A ladder of bounds on the lowest ¹Σ⁺ and ³Σ⁺ levels of LiHeH₂⁵⁺ (line, R = 2.5 bohr)

Two electrons move in the continuum around fixed nuclei: Li, H(1), He and H(2) lie on a line in that order, with spacing R, where R = 2.5. In atomic units Ĥ = h₁ + h₂ + 1/r₁₂, with h = −∇²/2 − 3/r_Li − 1/r_H(1) − 2/r_He − 1/r_H(2). Energies omit the nuclear repulsion, 2·2/2.5 + 3/2.5 + 1/5 + 6/5 + 3/7.5 = 4.6. The point group is C∞v, of whose rotations about the z axis only multiples of 45° are used to sort the states. In each of the sectors ¹Σ⁺ (totally symmetric) and ³Σ⁺, the levels are E₀ ≤ E₁ ≤ …, with each multiplet counted once. Enclose E₀.

Bounds are rounded outwards (lower ones and ρ down, upper ones up). Percentage gaps come from the printed numbers.

The simplest bound unites the centres. With the hydrogen-like g_A = −∇²/2 − 7/r_A, h = (3/7)g_Li + (1/7)g_H(1) + (2/7)g_He + (1/7)g_H(2), so dropping the repulsion and filling each g's shells gives at least −49 for singlets (1s²) and −30.625 for triplets (1s 2s). The states of h below −1.45 are counted by the eigenvalues above 1 of its Birman–Schwinger kernel. Expanding that in 1540 Sturmians, with a bound on the rest, shows that eigenvalue number 14 is at most 0.972, so there are only 13: 7×σ + 3×π. Gaussian orbitals |i⟩ approximate those, and 8×σ + 3×π more allow for correlation. Bounds on their residuals prove h ≥ Σ eᵢ|i⟩⟨i| − 1.45(1 − P), where P projects on all 27. These are the main ones used below, with their radius about the centre of charge, their mean inverse distance from each kind of centre (which shows where they sit) and their e:

orbital | √⟨r²⟩ | ⟨1/r_Li⟩ | ⟨1/r_H(1)⟩ | ⟨1/r_He⟩ | ⟨1/r_H(2)⟩ | e
1σ | 2.90 | 3.00 | 0.40 | 0.20 | 0.13 | −5.439
2σ | 2.27 | 0.20 | 0.41 | 1.98 | 0.40 | −3.408
3σ | 1.60 | 0.51 | 1.11 | 0.39 | 0.19 | −2.647
4σ | 2.8 | 0.51 | 0.56 | 0.45 | 0.38 | −2.029
5σ | 4.0 | 0.27 | 0.35 | 0.53 | 0.83 | −1.885
6σ | 4.0 | 0.78 | 0.30 | 0.18 | 0.12 | −1.871

¹Σ⁺ has 15·16/2 (σ⊗σ) + 6·7/2 (π⊗π) = 141 configurations. ³Σ⁺ has 15·14/2 (σ⊗σ) + 6·5/2 (π⊗π) = 120 configurations. Without repulsion a configuration has its bare energy, the sum of its e. A state with an electron outside P is only known to lie above −5.439 − 1.45 = −6.889, a ceiling on every bound from these orbitals. Bazley's projection restores part of the repulsion: by Cauchy–Schwarz, 1/r₁₂ is at least the operator that is (Q r₁₂ Q)⁻¹ on a set Q of configurations and 0 elsewhere, so that replacement lowers every level.

Alone in Q, a configuration is lifted by 1/⟨r₁₂⟩, which is less than its true ⟨1/r₁₂⟩, while the others stay at their bare energies. The lowest few are:

sector | configuration | bare | ⟨r₁₂⟩ | bare + 1/⟨r₁₂⟩ | ⟨1/r₁₂⟩
¹Σ⁺ | (1σ)² | −5.439 − 5.439 = −10.878 | 0.7298 | −9.51 | 1.87
¹Σ⁺ | 1σ 2σ | −5.439 − 3.408 = −8.847 | 5.004 | −8.65 | 0.204
¹Σ⁺ | 1σ 3σ | −5.439 − 2.647 = −8.086 | 2.477 | −7.68 | 0.508
¹Σ⁺ | 1σ 4σ | −5.439 − 2.029 = −7.468 | 3.560 | −7.19 | 0.509
¹Σ⁺ | 1σ 5σ | −5.439 − 1.885 = −7.324 | 5.923 | −7.16 | 0.270
³Σ⁺ | 1σ 2σ | −5.439 − 3.408 = −8.847 | 5.004 | −8.65 | 0.203
³Σ⁺ | 1σ 3σ | −5.439 − 2.647 = −8.086 | 2.504 | −7.69 | 0.467
³Σ⁺ | 1σ 4σ | −5.439 − 2.029 = −7.468 | 3.600 | −7.19 | 0.436
³Σ⁺ | 1σ 5σ | −5.439 − 1.885 = −7.324 | 5.935 | −7.16 | 0.244
³Σ⁺ | 1σ 6σ | −5.439 − 1.871 = −7.310 | 1.917 | −6.79 | 0.630

With Q made of all configurations of the lowest orbitals (23 s in all), each sector's first two levels are bounded as follows:

orbitals | size of Q in ¹Σ⁺ | E₀ ≥ | E₁ ≥ | size of Q in ³Σ⁺ | E₀ ≥ | E₁ ≥
1 | 1 | −9.508 | −8.847 | 0 | −8.847 | −8.086
2 | 3 | −9.508 | −8.648 | 1 | −8.648 | −8.086
3 | 6 | −9.502 | −8.647 | 3 | −8.647 | −7.684
5 | 7 | −9.500 | −8.647 | 3 | −8.647 | −7.684
7 | 16 | −9.486 | −8.646 | 10 | −8.646 | −7.671
13 | 34 | −9.464 | −8.646 | 24 | −8.646 | −7.668
20 | 70 | −9.448 | −8.645 | 55 | −8.645 | −7.664
27 | 141 | −9.317 | −8.645 | 120 | −8.645 | −7.659

For a normalized ψ of K symmetrized correlated Gaussians, λ = ⟨Ĥ⟩ is an upper bound and r = (Ĥ − λ)ψ is the residual. If λ < ρ ≤ E₁, then (Ĥ − E₀)(Ĥ − ρ) ≥ 0, which gives Temple's E₀ ≥ λ − ‖r‖²/(ρ − λ). Even with half its kinetic energy, h is certified to stay above −12.8. So with T the electrons' kinetic energy and any s > 0, Ĥ + c ≥ (T + s)/2 for c = 25.6 + s/2. Dividing the product by Ĥ + c discounts the residual's short wavelengths, and gives the weighted bound E₀ ≥ λ − μ(ρ + c)/(ρ − λ) for a certified μ ≥ 2⟨r|(T + s)⁻¹|r⟩. Both norms are rounded up far enough to cover the rounding of λ.

¹Σ⁺ has ρ = −8.645, s = 5 and c = 28.1:

K | λ | ‖r‖² | μ | Temple's bound | weighted bound | seconds
2 | −8.960 | 35.9 | 0.395 | −123.0 | −33.356 | 0.1
4 | −9.107 | 23.0 | 0.107 | −58.9 | −13.613 | 0.2
8 | −9.147 | 12.3 | 0.0158 | −33.7 | −9.760 | 0.5
16 | −9.1532 | 5.44 | 0.00189 | −19.9 | −9.2256 | 1.1
32 | −9.15403 | 1.88 | 0.000223 | −12.85 | −9.16256 | 2.5
64 | −9.154124 | 0.800 | 1.94×10⁻⁵ | −10.73 | −9.154866 | 6.4
128 | −9.1541315 | 0.441 | 1.59×10⁻⁶ | −10.021 | −9.1541923 | 19

In the last row ρ − λ = 0.5091315, so the weighted bound subtracts 1.59×10⁻⁶·19.455/0.5091315 ≤ 0.0000608.

³Σ⁺ has ρ = −7.659, s = 10 and c = 30.6:

K | λ | ‖r‖² | μ | Temple's bound | weighted bound | seconds
4 | −8.524 | 21.1 | 0.173 | −33.0 | −13.113 | 0.2
8 | −8.614 | 13.5 | 0.0391 | −22.8 | −9.554 | 0.5
16 | −8.6353 | 6.51 | 0.00659 | −15.31 | −8.7902 | 1.2
32 | −8.6384 | 3.17 | 0.00101 | −11.88 | −8.6621 | 2.5
64 | −8.63887 | 1.21 | 8.92×10⁻⁵ | −9.88 | −8.64096 | 6.2
128 | −8.638917 | 0.484 | 6.85×10⁻⁶ | −9.133 | −8.639078 | 17
256 | −8.6389195 | 0.250 | 8.51×10⁻⁷ | −8.895 | −8.6389395 | 60

In the last row ρ − λ = 0.9799195, so the weighted bound subtracts 8.51×10⁻⁷·22.941/0.9799195 ≤ 0.0000200.

Here are the lower bounds together. In brackets is each one's gap to the best upper bound, relative to the ionization energy (the ion's ground energy, from a separate trial function, less this level's upper bound: −5.435 + 9.154 = 3.719 for ¹Σ⁺, −5.435 + 8.638 = 3.203 for ³Σ⁺).

method | ¹Σ⁺ | ³Σ⁺
united centres | −49 (1071%) | −30.625 (686%)
bare | −10.878 (46%) | −8.847 (6.5%)
Bazley, one configuration | −9.508 (9.5%) | −8.648 (0.28%)
Bazley, 27 orbitals | −9.317 (4.4%) | −8.645 (0.19%)
Temple | −10.021 (23%) | −8.895 (8.0%)
weighted | −9.1541923 (0.0016%) | −8.6389395 (0.00062%)
E₀ ∈ | [−9.1541923, −9.1541315] | [−8.6389395, −8.6389195]

³Σ⁺ − ¹Σ⁺ is in [0.5151920, 0.5152728], and the first row whose bound on ³Σ⁺ proves that order is "bare". Adding 4.6 for the centres puts ¹Σ⁺ above −4.555, at least 2.667 above separated ground-state Li⁺ + He²⁺ + H⁺ + H⁺ (at most −(3 − 5/16)² ≤ −7.222, by a screened 1s² trial function). Adding 4.6 for the centres puts ³Σ⁺ above −4.039, at least 2.461 above separated ground-state Li²⁺ + He⁺ + H⁺ + H⁺ (−9/2 − 2 = −6.5). The lowest triplet is ³Σ⁺, as the same methods give ³Π ≥ −7.037 and at least −6.889 in every other sector. The last trial functions have these means, which are not bounds (Σ runs over the electrons, and equivalent centres are averaged):

state | kinetic energy | r₁₂ | 1/r₁₂ | Σ1/r_Li | Σ1/r_H(1) | Σ1/r_He | Σ1/r_H(2)
¹Σ⁺ | 7.254 | 0.867 | 1.562 | 5.362 | 0.811 | 0.402 | 0.268
³Σ⁺ | 6.478 | 5.03 | 0.202 | 3.200 | 0.812 | 2.188 | 0.531